⁶⁹Se in the p3/2–f5/2–p1/2 shell model with a contact force

⁶⁹Se is modelled as six protons and seven neutrons outside an inert ⁵⁶Ni core, in the finite basis of the orbits 1p3/2, 0f5/2 and 1p1/2 at ε = 0, 0.8 and 1.1 MeV. They interact only through the contact force −C b³ δ(r₁ − r₂), for oscillator orbitals of length b, with C = 80 MeV for pairs of isospin 0 and 60 MeV for isospin 1. Bound the ground-state energy E, the lowest of 80,115 levels.

Bounds are rounded outwards (lower ones down, upper ones up). Gaps come from the printed numbers, and each set of other percentages is rounded to sum to 100%, counting any unlisted rest.

Diagonal elements of the interaction V, in MeV:
p3/2–p3/2, J = 0…3: −2.16, −1.73, −0.43, −1.73
p3/2–f5/2, J = 1…4: −1.97, −0.78, −0.41, −0.78 (T = 0) and 0, −0.14, 0, −0.47 (T = 1)
p3/2–p1/2, J = 1, 2: −2.88, −1.73 (T = 0) and 0, −0.86 (T = 1)
f5/2–f5/2, J = 0…5: −2.19, −1.58, −0.50, −0.89, −0.21, −1.39
f5/2–p1/2, J = 2, 3: −0.44, −1.10 (T = 0) and −0.49, 0 (T = 1)
p1/2–p1/2, J = 0, 1: −1.08, −1.44
Between J = 0 pairs in p3/2, f5/2, p1/2, V ≈ [−2.16, −1.01, −1.53; −1.01, −2.19, −0.71; −1.53, −0.71, −1.08].

Average over all determinants of protons (p3/2)⁴ (f5/2)², neutrons (p3/2)⁴ (f5/2)³. Pair counts times means of the unrounded V, isospin 0 then 1, are 10·(−1.72861) + 18·(−0.72026) for p3/2–p3/2, 10·(−0.82145) + 30·(−0.20536) for p3/2–f5/2 and 3.5·(−1.25076) + 6.5·(−0.43777) for f5/2–f5/2. With Σε = 4, this centroid gives E ≤ −47.84.

H is the sum over 78 pairs of V + (ε₁ + ε₂)/12, whose lowest eigenvalues, with their (J, T), are at least −4.500 (1, 0), −3.974 (0, 1), −2.572 (1, 0) and −1.821 (3, 0). So E ≥ 78·(−4.500) ≥ −351.00. By Sasaki's bound one pair state holds at most (13 − 1)/2 = 6 pairs, so filling the multiplets gives E ≥ 18·(−4.500) + 18·(−3.974) + 18·(−2.572) + 24·(−1.821) ≥ −242.54.

Minimizing ⟨H⟩ over two-body density matrices that obey necessary conditions gives a lower bound. Coupled to good angular momentum, the matrix has 63 entries, with ⟨T²⟩ ≥ 3/4. D, Q and G require ⟨O†O⟩ ≥ 0 for O = aa, a†a† and a†a, and T1 and T2 require ⟨O†O + OO†⟩ ≥ 0 for a†a†a† and a†a†a, in blocks labelled by the rank and isospin of O. Where a row's optimum clearly violates a block not yet imposed, one is named.
conditions | blocks, largest size | E ≥ | gap | violated eigenvalue | time
D | 10, 5 | −322.57 | 1256% | G(1, 0): −9.2 | 30 ms
DQ | 20, 5 | −227.58 | 787% | G(1, 0): −4.4 | 60 ms
DG | 22, 8 | −73.04 | 24% | Q(2, 0): −0.086 | 0.1 s
DQG | 32, 8 | −72.40 | 21% | T2(3/2, 1/2): −0.13 | 0.1 s
+T1 | 45, 22 | −70.99 | 14% | T2(1/2, 1/2): −0.057 | 0.3 s
+T2 | 60, 66 | −69.94 | 9.1% | – | 1 s
From above, Hartree–Fock (0.2 s) gives −67.20 and diagonalization (80,115 states, 7 s) gives −68.10. So −69.94 ≤ E ≤ −68.10 MeV, with the lower bound from the +T2 row, whose own certificate isn't printed. Gaps to that upper bound are shares of 20.26 MeV, the trial state's gain below the centroid.

In the trial state, the DQG certificate's squares make up its gap of 4.30 MeV (G 87%, Q 8%, D 5%). Of its 12 G blocks, these matter most. Listed, from unrounded values, are the lowest eigenvalue at the DQ optimum, the MeV lost if the block is dropped, its squares' value in the trial state, and the main transitions in its leading square.
block | eigenvalue | loss | value | transitions
(1, 0) | −4.41 | 5.2 | 0.75 | 57% p3/2→p3/2, 25% f5/2→f5/2, 15% p1/2→p1/2
(1, 1) | −1.77 | 5.1 | 0.87 | 30% p3/2→p3/2, 26% p1/2→p3/2, 20% f5/2→f5/2
(2, 0) | −3.30 | 2.2 | 0.51 | 55% f5/2→p1/2, 25% f5/2→p3/2, 10% p1/2→f5/2
(3, 0) | −3.37 | 1.8 | 0.49 | 87% f5/2→f5/2, 5% f5/2→p1/2, 5% f5/2→p3/2
(4, 0) | −3.21 | 0.40 | 0.53 | 85% f5/2→p3/2, 13% p3/2→f5/2
(2, 1) | −1.44 | 0.18 | 0.24 | 28% f5/2→f5/2, 24% p1/2→p3/2, 24% p3/2→p3/2
(0, 1) | −0.74 | 0.089 | 0.04 | 81% p3/2→p3/2, 14% p1/2→p1/2, 5% f5/2→f5/2
(3, 1) | −1.71 | 0.071 | 0.30 | 45% f5/2→p1/2, 43% f5/2→f5/2, 7% f5/2→p3/2

The orbits' occupations (uncertified), and the number of pairs in the fullest J = 0 isotriplet, with I the total spin:
optimum | p3/2 | f5/2 | p1/2 | pairs | ⟨I²⟩
DQ | 4.00 | 7.00 | 2.00 | 37.78 | −507.3
DQG | 7.00 | 2.58 | 3.42 | 3.11 | 0.3
+T1 | 7.22 | 2.24 | 3.54 | 3.13 | 0.1
+T2 | 7.73 | 1.52 | 3.76 | 3.07 | 0.6
Hartree–Fock | 8.00 | 1.01 | 4.00 | 3.00 | 8.8
diagonalization | 7.90 | 1.19 | 3.91 | 3.00 | 8.8

With ⟨H⟩ ≤ −68.1 added, the last rung proves that the lowest state has, on average, 6.67 to 8.00 nucleons in p3/2, 1.03 to 3.06 in f5/2 and 2.75 to 4.00 in p1/2. So f5/2 holds at least 1.94 fewer than the 5 of simple filling.